Is there a bond in the 5gπ state of an electron and the charges 1 and 0.8?

An electron in ℝ³ has H = −½Δ − 1/r_A − 0.8/r_B in atomic units, with A and B fixed R apart. In ξ = (r_A+r_B)/R and η = (r_B−r_A)/R, the level that becomes 5g in the united atom, 5gπ, has axial angular momentum m = 1, no node in ξ and 3 nodes in η. With its energy E(R), does W = E + 0.8/R have a well, or dip under its limit at infinite R?

Bounds are rounded outwards (lower ones down, upper ones up), with the well's depth rounded down and distances after "good to" up. The percentage comes from the printed numbers.

2pπ, 3dπ, 4fπ and 5gπ never cross, so at large R they end at −1/8 (n = 2 on A), −2/25 (n = 2 on B), −1/18 (n = 3 on A) and −8/225 (n = 3 on B), 5gπ with parabolic numbers n₁ = 0, n₂ = 1. There W ≈ −0.03556 − 1/(5R) − 45/(8R²) + 225/(16R³) (uncertified), which attracts at long range through the charges 1 and −0.2 of the fragments.

With E = −2p²/R², 2r_Ar_B(H−E) is the sum of X = −∂(ξ²−1)∂ + 1/(ξ²−1) + p²(ξ²−1) − 1.8Rξ on ξ > 1 and Y = −∂(1−η²)∂ + 1/(1−η²) + p²(1−η²) − 0.2Rη on |η| < 1. X's lowest eigenvalue α and Y's fourth β grow with p and cancel at the level, so 5gπ lies above a trial energy exactly when α + β > 0 there. On Laguerre and Legendre series, X and Y are diagonal plus a sum of squares. Dropping the squares beyond a cut gives exact floors under α and β, and zeroing the coefficients beyond it gives ceilings.
An uncertified scan of the curve suggests three distances, and their energies the trial value W = −0.046, where p² = 0.4R + 0.023R²:
R = 20, p² ≈ 17.200: α ≥ −27.2 and β ≥ 29.4, so α + β ≥ 2.2.
R = 30, p² ≈ 32.700: α ≤ −39.5 and β ≤ 38.9, so α + β ≤ −0.6.
R = 40, p² ≈ 52.800: α ≥ −51.8 and β ≥ 52.5, so α + β ≥ 0.7.
So W is under −0.046 at 30 but above it at 20 and 40, and has a minimum between. Shorter cuts at N Laguerre and L Legendre terms show how many that takes:
N | L | W(20) ≥ | W(30) ≤ | W(40) ≥ | well? | time
2 | 5 | −0.0568 | −0.0431 | −0.0669 | undecided | 9 ms
2 | 7 | −0.0406 | −0.0470 | −0.0506 | undecided | 9 ms
2 | 9 | −0.0398 | −0.0473 | −0.0458 | yes | 10 ms
3 | 11 | −0.0386 | −0.0473 | −0.0452 | yes | 9 ms

Closer triples narrow it. W(30) is at least 0.00033 under W(28) and 6.8×10⁻⁵ under W(32). W(30.6) is at least 1.5×10⁻⁶ under W(30.4) and 2.0×10⁻⁶ under W(30.8). W(30.58) is at least 2.5×10⁻⁸ under W(30.56) and 1.1×10⁻⁸ under W(30.6). So a minimum lies within 0.02 of 30.58, where W ≤ −0.0473.

Here are more enclosures along 5gπ. The kinetic energy T, and W's slope, which the virial theorem gives as −(W+T)/R from unrounded values, are uncertified.
R | E | W + 8/225 | T | slope
18 | [−0.0781, −0.0780] | [0.0019, 0.0020] | 0.0860 | −0.0029
24 | [−0.0780, −0.0779] | [−0.0092, −0.0090] | 0.0683 | −0.00099
30 | [−0.0741, −0.0740] | [−0.0119, −0.0117] | 0.0491 | −5.6×10⁻⁵
38 | [−0.0669, −0.0668] | [−0.0103, −0.0101] | 0.0332 | 0.00033
49 | [−0.0588, −0.0587] | [−0.0070, −0.0068] | 0.0310 | 0.00023
76 | [−0.0498, −0.0497] | [−0.0038, −0.0036] | 0.0344 | 6.3×10⁻⁵
120 | [−0.0443, −0.0442] | [−0.0021, −0.0019] | 0.0352 | 2.1×10⁻⁵

To cover the gaps between these points, note that the product RE falls as R grows, with slope −T. So a floor under E at R keeps W ≥ −0.057 inwards as far as (RE + 0.8)/(−0.057):
E(120) ≥ −0.0443 gives RW ≥ −4.516, good to 80.
E(80) ≥ −0.049 gives RW ≥ −3.12, good to 55.
E(55) ≥ −0.0559 gives RW ≥ −2.2745, good to 40.
E(40) ≥ −0.0652 gives RW ≥ −1.808, good to 31.8.
E(31.8) ≥ −0.0725 gives RW ≥ −1.5055, good to 26.5.
E(26.5) ≥ −0.0767 gives RW ≥ −1.23255, good to 21.7.
E(21.7) ≥ −0.0786 gives RW ≥ −0.90562, good to 15.9.
E(15.9) ≥ −0.0767 gives RW ≥ −0.41953, good to 7.4.
E(7.4) ≥ −0.0678 gives RW ≥ 0.29828, good to 0.
That is 9 steps. W ≥ −0.0495 takes 19 steps (0.2 s). W ≥ −0.0477 takes 46 steps (0.4 s).

So the least W for R ≤ 120 is in [−0.0477, −0.0473], a gap of 3.4% of the depth 0.0117 that comes next. 5gπ is bound by at least 0.0117 hartree (0.31 eV) against −8/225. Multiplying both charges by t, at R/t, multiplies E by t² and the repulsion by t³, so it stays bound for t < 1 + 0.0117×30.58/0.8, which is at least 1.44.